A waveguide of width 5 with two bulges

x | 0 | 2 | 8 | 9 | 11 | 15 | 21
ceiling | 5 | 3 | 6 | 5 | 5 | 5 | 2
floor | 0 | −2 | −1 | −2 | −1 | −2 | −3

Two hard walls run straight between these heights, and level beyond them. Bound the eigenvalues λₙ of −∇² below the continuum.

Bounds are rounded outwards (lower ones down, upper ones up), and all levels with the potential V are rounded down. Gaps and percentages come from the printed numbers.

The continuum's edge is π²/25 = 0.3947842. A cross-section of width w costs at least V = π²/w², so the lowest level of −f″ + Vf is a lower bound. Trial states f(x) times the local transverse ground state instead see W = V + (π²(a² + ab + b²)/3 + (a − b)²/4)/w², where a and b are the floor's and ceiling's slopes. So every level of −f″ + Wf is an upper bound (Born–Huang).

x | w | a, b | Ww²
0 to 2 | 5 | −1, −1 | 2π² = 19.74
2 to 8 | 5 to 7 | 1/6, 1/2 | 121π²/108 + 1/36 = 11.09
8 to 9 | 7 | −1, −1 | 2π² = 19.74
9 to 11 | 7 to 6 | 1/2, 0 | 13π²/12 + 1/16 = 10.75
11 to 15 | 6 to 7 | −1/4, 0 | 49π²/48 + 1/64 = 10.09
15 to 21 | 7 to 5 | −1/6, −1/2 | 121π²/108 + 1/36 = 11.09

At the energy edge − κ², the solution that decays on the left starts with f′/f = κ. By Sturm, a level lies lower exactly if f has a node or ends with f′/f < −κ. In unit steps, integrate with each step's least V at κ = 0.39, and with its largest W at κ = 0.3. The integration carries unrounded values.

to x | w there | least V | f′/f | largest W | f′/f
1 | 5 | 0.395 | 0.390 | 0.790 | 0.571
2 | 5 | 0.395 | 0.390 | 0.790 | 0.663
3 | 16/3 | 0.347 | 0.356 | 0.443 | 0.487
4 | 17/3 | 0.307 | 0.311 | 0.390 | 0.386
5 | 6 | 0.274 | 0.262 | 0.345 | 0.309
6 | 19/3 | 0.246 | 0.210 | 0.308 | 0.238
7 | 20/3 | 0.222 | 0.156 | 0.276 | 0.169
8 | 7 | 0.201 | 0.099 | 0.249 | 0.096
9 | 7 | 0.201 | 0.052 | 0.403 | 0.175
10 | 13/2 | 0.201 | 0.009 | 0.255 | 0.105
11 | 6 | 0.234 | 0.0003 | 0.299 | 0.090
12 | 25/4 | 0.253 | 0.010 | 0.280 | 0.059
13 | 13/2 | 0.234 | 0.001 | 0.258 | 0.012
14 | 27/4 | 0.217 | −0.025 | 0.239 | −0.055
15 | 7 | 0.201 | −0.069 | 0.221 | −0.149
16 | 20/3 | 0.201 | −0.119 | 0.249 | −0.243
17 | 19/3 | 0.222 | −0.159 | 0.276 | −0.360
18 | 6 | 0.246 | −0.184 | 0.308 | −0.556
19 | 17/3 | 0.274 | −0.187 | 0.345 | −1.144
20 | 16/3 | 0.307 | −0.152 | 0.390 | node
21 | 5 | 0.347 | −0.060 | 0.443 | –

The first ends above −0.39 with no node, so no level is below 0.2426. The second has a node, so λ₁ ≤ 0.3048. These and finer steps give these levels, where with V only the first is a bound:

step | levels with V | with W
1 | 0.2450, 0.3116, 0.39296 | 0.2982, 0.3818
1/4 | 0.2529, 0.3198 | 0.2885, 0.3710
1/32 | 0.2554, 0.3223 | 0.2858, 0.3681

Cutting off a lead 1.5 widths down with a Robin wall of coefficient κ leaves a tail that costs at least its threshold minus κ². So λₙ is at least the smaller of that and the cut region's n-th level, which finite elements bound by Lehmann–Goerisch. The same functions, with tails that decay at the rate κ, give upper bounds. Binding is the edge minus the upper bound.

n | κ | lower | upper | binding/edge | gap/binding
1 | 0.3526 | 0.270425 | 0.270428 | 31.5% | 0.0024%
2 | 0.2195 | 0.346556 | 0.346560 | 12.2% | 0.0083%

Neumann cuts at x = 0 and 21 leave level 3 at or above 0.4339, so exactly two levels lie below the edge. Of the binding energies of the first two, in steps of 1/32, V gives 112% and 150%, and W gives 88% and 55%.